Driven Jaynes–Cummings model: lowest level of a sector

A doublet (σz = ±1, σ₊ = σ₋† = |↑⟩⟨↓|) couples to an untruncated oscillator a. In units of a's quantum,
H = a†a + 0.25σz + 0.6(aσ₊ + a†σ₋) + 0.5(σ₊ + σ₋).
Enclose the lowest energy E among the states that H connects to |0,↓⟩ (no quanta).

Bounds are rounded outwards (lower ones down, upper ones up). Gaps, misses and percentage errors come from the printed numbers.

aσ₊ annihilates |0,↓⟩, and σ₊ and a†σ₋ alternately generate |0,↓⟩, |0,↑⟩, |1,↓⟩, |1,↑⟩, |2,↓⟩, …. In this chain d(n) = ⟨n|H|n⟩ and β(n) = ⟨n−1|H|n⟩², counting sites from 0.
|j,↓⟩: d(2j) = j − 0.25, β(2j) = 0.36j.
|j,↑⟩: d(2j+1) = j + 0.25, β(2j+1) = 0.25.
Thus d = −0.25, 0.25, 0.75, 1.25, 1.75, 2.25, 2.75, 3.25, … and β = 0, 0.25, 0.36, 0.25, 0.72, 0.25, 1.08, 0.25, ….

For any weight q > 0, a link can lower the energy by at most qψ(n)² + (β/q)ψ(n−1)², by a completed square. So H ≥ diag R, with R(n) = d(n) − q(n) − β(n+1)/q(n+1) and q(0) = 0. The weights q(2j) = j and q(2j+1) = 0.625 give
R(2j) = j − 0.25 − j − 0.4 = −0.65,
R(2j+1) = j + 0.25 − 0.625 − 0.36 = j − 0.735.
So R = −0.65, −0.735, −0.65, 0.265, −0.65, … and E ≥ R(1) = −0.735.

Now keep sites 0 to 5 exact. For the tail, q(2j) = 0.8j and q(2j+1) = 0.8 give
R(2j) = j − 0.25 − 0.8j − 0.3125 = 0.2j − 0.5625,
R(2j+1) = j + 0.25 − 0.8 − 0.45 = j − 1.
Beyond site 5, R(n) ≥ R(6) = 0.0375 ≥ x = −0.657, so there the pivots of H − x, eliminated inwards by p(n) = d(n) − x − β(n+1)/p(n+1), are at least q(n). From q(6) = 2.4, rounding down:
p(5): 2.907 − 1.08/2.4 → 2.457
p(4): 2.407 − 0.25/2.457 → 2.305
p(3): 1.907 − 0.72/2.305 → 1.594
p(2): 1.407 − 0.25/1.594 → 1.25
p(1): 0.907 − 0.36/1.25 → 0.619
p(0): 0.407 − 0.25/0.619 → 0.003
All are positive, so E ≥ −0.657. The state ψ = (20, −16, 8, −2, 1) has Σψ² = 725 and Σdψ² = −100 + 64 + 48 + 5 + 1.75 = 18.75, and the links subtract 2(320√0.25 + 128√0.36 + 16√0.25 + 2√0.72) ≥ 492.99, so ⟨H⟩ ≤ (18.75 − 492.99)/725 ≤ −0.654.

The coupling lowers the level by S = d(0) − E ≈ 0.405. Each row is a separate certificate, whose pivots keep more digits than the worked ones.
last site kept | lower (pivots) | upper (chain cut there) | gap/S | time
1 | −0.73 | −0.55 | 0.44 | 2 ms
2 | −0.671 | −0.643 | 0.069 | 2 ms
3 | −0.6566 | −0.6531 | 0.0086 | 2 ms
4 | −0.65554 | −0.65516 | 9.4e-4 | 2 ms
6 | −0.6552635 | −0.6552620 | 3.7e-6 | 2 ms
7 | −0.655262382 | −0.655262347 | 8.6e-8 | 2 ms

The bound −0.735 misses by 20% of S, of which 78% is ⟨R⟩ − R(1) and 22% the dropped squares. Uncertified, ⟨a†a⟩ ≈ 0.0936 and ⟨σz⟩ ≈ −0.264.

Second-order perturbation theory about site 0 gives −0.25 − 0.25/0.5 ≈ −0.750, which is too low by 23% of S. Fourth order adds (0.25/0.5²)(0.25/0.5 − 0.36/1) ≈ 0.140, and the sum, −0.610, is too high by 11% of S.

With the couplings scaled by λ, new round weights, and the miss and S taken from each row's upper bound:
λ | bound from the least R | E | its miss/S
0.25 | −0.281250 | [−0.280718, −0.280717] | 1.7%
0.5 | −0.37500 | [−0.36715, −0.36714] | 6.7%
1.5 | −1.185 | [−1.032, −1.031] | 20%
2 | −1.850 | [−1.463, −1.462] | 32%
3 | −3.74 | [−2.46, −2.45] | 59%